One biased qubit and two modes with transverse coupling

With Pauli matrices X, Y, Z and untruncated oscillators a and b, in units of a's quantum,
H = 0.5X + 0.25Z + a†a + 2b†b + 0.8X(a + a†) + 0.5X(b + b†).
Bound the ground energy E from below, by sums of squares and by constraints on the ground state's moments.

Bounds are rounded outwards (lower ones down, upper ones up). Gaps and percentages come from the printed numbers, unless stated otherwise.

H is real. A Ritz state with up to 10 quanta gives E ≤ −1.28508127, which is S ≈ 0.726 below the uncoupled level at −0.559. Dropping the squares A†A with A = 0.8X + a and 2A†A with A = 0.25X + b leaves −0.765 + 0.5X + 0.25Z, so E ≥ −1.3241, a gap of 0.054 S.

Any other squares A†A may be dropped too, if what remains acts on the qubit alone. Letting A combine a, a†, b, b† and qubit operators of the same symmetry gives −1.2901, closing 87% of that gap. Further terms in A, the best pair first, with the runners-up in brackets:
Xa and Xa†: −1.2877, 93% closed (in their place, the pair with Za would reach about −1.2890 and that with Zb −1.2900).
iYb and iYb†: −1.28582, 98% closed (in their place, the pair with Zb would reach about −1.28582 and that with Xb −1.28599).
iYa and iYa†: −1.28546, 99% closed (in their place, the pair with Za would reach about −1.28546 and that with Xb −1.28562).
Xb and Xb†: −1.28523, 99.6% closed (in their place, the pair with Za would reach about −1.28546 and that with Zb −1.28546).

Pruned and rounded, such a certificate is H = R + Σ Qᵢⱼvᵢ†vⱼ, with Q positive semidefinite and given by its lower triangle:
v = (X, iY, Z, a, a†, b, b†),
Q = [0.777; −0.125, 0.267; −0.049, 0.25, 0.242; 0.787, −0.041, 0.039, 0.993; 0.013, −0.041, −0.039, 0, 0.007; 0.494, −0.017, 0.016, −0.003, −0.001, 1.998; 0.006, −0.017, −0.016, 0.001, 0.003, 0, 0.002].
Expanding reproduces H's terms with oscillators, here up to adjoints:
Xa: 0.787 + 0.013 = 0.8
Xb: 0.494 + 0.006 = 0.5
a†a: 0.993 + 0.007 = 1
b†b: 1.998 + 0.002 = 2
iYa: 0.041 − 0.041 = 0
Za: 0.039 − 0.039 = 0
iYb: 0.017 − 0.017 = 0
Zb: 0.016 − 0.016 = 0
ab: 0.001 − 0.001 = 0
b†a: −0.003 + 0.003 = 0
What remains is R = −1.295, so E ≥ −1.295. This short version closes 75% of the first gap.

Allowing every A that is linear in the oscillators is the same as minimizing ⟨H⟩ over moments of degree 2 with all ⟨A†A⟩ ≥ 0, and gives −1.28523. An eigenstate also has ⟨[H, O]⟩ = 0, which that optimum violates. Of the most violated cases, these four gain most, with shares from unrounded bounds:
[H, Za] = −0.8iY − iYa − Za − 1.6i(Ya² + Ya†a) − i(Yab + Yb†a) has the mean 0.012. Imposed alone, it closes 14% of what is left.
[H, iYa] = −0.8Z + 0.5Xa − iYa − Za − 1.6(Za² + Za†a) − Zab − Zb†a has the mean 0.012. Imposed alone, it closes 4.3% of what is left.
[H, Zb] = −0.5iY − iYb − 2Zb − 1.6i(Yab + Ya†b) − i(Yb² + Yb†b) has the mean 0.0044. Imposed alone, it closes 2.2% of what is left.
[H, iYb] = −0.5Z + 0.5Xb − 2iYb − Zb − 1.6(Zab + Za†b) − Zb² − Zb†b has the mean 0.0044. Imposed alone, it closes 1.6% of what is left.
A ground state has ⟨O†[H, O]⟩ ≥ 0 as well, since O cannot lower its energy. The cases that limit the fourth moments are
O = a²: ⟨1.6Xa†²a + 2a†²a²⟩ ≤ 0.
O = ab: ⟨0.5Xa†b†a + 0.8Xa†b†b + 3a†b†ab⟩ ≤ 0.
O = b²: ⟨Xb†²b + 4b†²b²⟩ ≤ 0.

In the table O runs over the products whose commutator fits the degree, and ⟨Oᵢ†[H, Oⱼ]⟩ is a positive matrix.
constraints | moments | lower bound | gap/S | time
degree 2: squares | 32 | −1.28523 | 2.0e-4 | 20 ms
and [H, O] | 32 | −1.285145 | 8.8e-5 | 20 ms
and O†[H, O] | 32 | −1.285145 | 8.8e-5 | 30 ms
degree 4: squares alone | 145 | −1.28523 | 2.0e-4 | 60 ms
and O†[H, O] for O = a², ab, b² | 145 | −1.285101 | 2.7e-5 | 60 ms
and [H, O] | 145 | −1.2850862 | 6.8e-6 | 70 ms
and O†[H, O] | 145 | −1.28508129* | 2.8e-8 | 0.2 s
*Proved, but the solver was too inaccurate to tell whether these constraints give more.
Squares of degree 4 alone gain nothing, as their quartic terms cannot cancel. The solver's residuals are bounded with the ground state's ‖aᵏψ‖ ≤ 0.8ᵏ and ‖bᵏψ‖ ≤ 0.25ᵏ, which follow from taking those powers for O. Maximizing ⟨H⟩ under the last row's constraints gives E ≤ −1.2850812 with no trial state.

With ⟨H⟩ held below the Ritz bound, the sixth row encloses these moments of the equal mixture of ground states:
moment | first row's optimum (uncertified) | proved
⟨X⟩ | −0.981 | [−0.9820, −0.9818]
⟨Z⟩ | −0.161 | [−0.1602, −0.1600]
⟨Xa⟩ | −0.782 | [−0.7817, −0.7816]
⟨Xb⟩ | −0.246 | [−0.2457, −0.2456]
⟨a²⟩ | 0.625 | [0.6253, 0.6254]
⟨a†a⟩ | 0.620 | [0.6203, 0.6205]
⟨b†b⟩ | 0.061 | [0.0609, 0.0610]